A trapped particle with a non-parabolic dispersion

(a) A particle in three dimensions has the energy K + r², with ħ = 1 and K = p⁴ + p²/2, where p is the size of its momentum. Enclose its lowest level with angular momentum ℓ = 2, written E₀.
(b) As in (a), with K = p⁴ + p².

Bounds are rounded outwards (lower ones down, upper ones up). Gaps and percentages come from the rounded numbers as printed.

(a) In momentum space the trap acts as the kinetic energy and K as the potential. Renaming p as r gives H = −∇² + V. Here V = r⁴ + r²/2. Writing ψ = r²Yf(r), with Y a spherical harmonic, makes f a radial function in 7 dimensions, with ∇²f = f″ + 6f′/r and weight r⁶.

For real W(r), integrating ‖f′ + Wf‖² by parts gives H = A†A + U, with A = d/dr + W and U = V + div W − W², where div W = W′ + 6W/r (it is enough to treat f that vanish near r = 0). As A†A ≥ 0, E₀ ≥ inf U, and a number lies under U if the difference can be written with no negative term.

With W = ar, U = r⁴ + (1/2 − a²)r² + 7a, and inf U is largest near a = 2.00. For W = 2r,
  div W = 14 and W² = 4r²
  U = r⁴ − 7r²/2 + 14
  U − 175/16 = r⁴ − 7r²/2 + 49/16 = (r² − 7/4)² ≥ 0
so E₀ ≥ 175/16 > 10.937.

With W = br² + a, U = (1 − b²)r⁴ + (1/2 − 2ab)r² + 8br − a² + 6a/r, and inf U is largest near a = 1.03 and b = 0.992. For W = 49r²/50 + 26/25,
  div W = 196r/25 + 156/(25r) and W² = 2401r⁴/2500 + 1274r²/625 + 676/625
  U = 99r⁴/2500 − 1923r²/1250 + 196r/25 − 676/625 + 156/(25r)
  r(U − 91/8) = 99r⁵/2500 − 1923r³/1250 + 196r²/25 − 62283r/5000 + 156/25 = (r − 7/6)²[(r − 3)²(99r/2500 + 33/100) + 2469r/10000 + 2638/1875] + (1/8)(r − 3/2)² + 1831r/360000 + 679/540000 ≥ 0
so E₀ ≥ 91/8 = 11.375.

With W = kr² + br + a, U = (1 − k²)r⁴ − 2bkr³ + (−2ak − b² + 1/2)r² + (8k − 2ab)r + 7b − a² + 6a/r, and inf U is largest near a = 0.325, b = 0.846 and k = 0.744. For W = 3r²/4 + 5r/6 + 1/3,
  div W = 6r + 35/6 + 2/r and W² = 9r⁴/16 + 5r³/4 + 43r²/36 + 5r/9 + 1/9
  U = 7r⁴/16 − 5r³/4 − 25r²/36 + 49r/9 + 103/18 + 2/r
  r(U − 233/20) = 7r⁵/16 − 5r⁴/4 − 25r³/36 + 49r²/9 − 1067r/180 + 2 = (r − 8/5)²[(7/16)r(r − 4/5)² + (17/20)(r − 19/20)² + r/1800 + 6443/992000] + (5929/357120)(r − 2088/1925)² ≥ 0
so E₀ ≥ 233/20 = 11.65.

Upper bound. The mean energy of any trial state is at least E₀. The state f = e^(−ar²/2) has ⟨rⁿ⁺²⟩/⟨rⁿ⟩ = (n + 7)/(2a), and kinetic energy 7a/2. So ⟨H⟩ = 7a/2 + 63/(4a²) + 7/(4a), which has a minimum near a = 2.16, and a = 9/4 gives E₀ ≤ 63/8 + 28/9 + 7/9 = 847/72 < 11.764.

A more flexible state does better. Take f = (1 + 3r²/4)φ with φ = e^(−11r²/8), so that f′/φ = −33r³/16 − 5r/4. Averaging over the normalized φ², ⟨rⁿ⁺²⟩/⟨rⁿ⟩ = 2(n + 7)/11, so ⟨r²⟩ = 14/11, ⟨r⁴⟩ = 252/121, ⟨r⁶⟩ = 504/121 and ⟨r⁸⟩ = 13104/1331. Then
  norm = ⟨9r⁴/16 + 3r²/2 + 1⟩ = 567/484 + 21/11 + 1 = 1975/484
  kinetic = ⟨1089r⁶/256 + 165r⁴/32 + 25r²/16⟩ = 567/32 + 945/88 + 175/88 = 10717/352
  potential = ⟨9r⁸/16 + 57r⁶/32 + 7r⁴/4 + r²/2⟩ = 7371/1331 + 3591/484 + 441/121 + 7/11 = 91777/5324
and E₀ ≤ (10717/352 + 91777/5324)/(1975/484) < 11.686.

So 11.650 ≤ E₀ ≤ 11.686, a gap of 0.31% of the height above the bottom of the well. Numerically (uncertified) E₀ ≈ 11.6801. On the same scale the lower bounds 10.937, 11.375 and 11.650 miss it by 6.4%, 2.6% and 0.26%, and the upper bounds 11.764 and 11.686 by 0.72% and 0.051%.

(b) Here V = r⁴ + r².

With W = ar, U = r⁴ + (1 − a²)r² + 7a, and inf U is largest near a = 2.09. For W = 2r,
  div W = 14 and W² = 4r²
  U = r⁴ − 3r² + 14
  U − 47/4 = r⁴ − 3r² + 9/4 = (r² − 3/2)² ≥ 0
so E₀ ≥ 47/4 = 11.75.

With W = br² + ar, U = (1 − b²)r⁴ − 2abr³ + (1 − a²)r² + 8br + 7a, and inf U is largest near a = 1.74 and b = 0.314. For W = 7r²/25 + 44r/25,
  div W = 56r/25 + 308/25 and W² = 49r⁴/625 + 616r³/625 + 1936r²/625
  U = 576r⁴/625 − 616r³/625 − 1311r²/625 + 56r/25 + 308/25
  U − 97/8 = r(r − 4/3)²(576r/625 + 184/125) + (71/375)(r − 1)² + 2r/1125 + 17/3000 ≥ 0
so E₀ ≥ 97/8 = 12.125.

Upper bound. The state f = e^(−ar²/2) has ⟨rⁿ⁺²⟩/⟨rⁿ⟩ = (n + 7)/(2a), and kinetic energy 7a/2. So ⟨H⟩ = 7a/2 + 63/(4a²) + 7/(2a), which has a minimum near a = 2.24, and a = 7/3 gives E₀ ≤ 49/6 + 81/28 + 3/2 = 1055/84 < 12.560.

A more flexible state does better. Take f = (1 + 7r²/10)φ with φ = e^(−7r²/5), so that f′/φ = −49r³/25 − 7r/5. Averaging over the normalized φ², ⟨rⁿ⁺²⟩/⟨rⁿ⟩ = 5(n + 7)/28, so ⟨r²⟩ = 5/4, ⟨r⁴⟩ = 225/112, ⟨r⁶⟩ = 12375/3136 and ⟨r⁸⟩ = 804375/87808. Then
  norm = ⟨49r⁴/100 + 7r²/5 + 1⟩ = 63/64 + 7/4 + 1 = 239/64
  kinetic = ⟨2401r⁶/625 + 686r⁴/125 + 49r²/25⟩ = 4851/320 + 441/40 + 49/20 = 9163/320
  potential = ⟨49r⁸/100 + 189r⁶/100 + 12r⁴/5 + r²⟩ = 32175/7168 + 13365/1792 + 135/28 + 5/4 = 129155/7168
and E₀ ≤ (9163/320 + 129155/7168)/(239/64) < 12.493.

So 12.125 ≤ E₀ ≤ 12.493, a gap of 2.9% of the height above the bottom of the well. Numerically (uncertified) E₀ ≈ 12.4856. On the same scale the lower bounds 11.750 and 12.125 miss it by 5.9% and 2.9%, and the upper bounds 12.560 and 12.493 by 0.60% and 0.059%.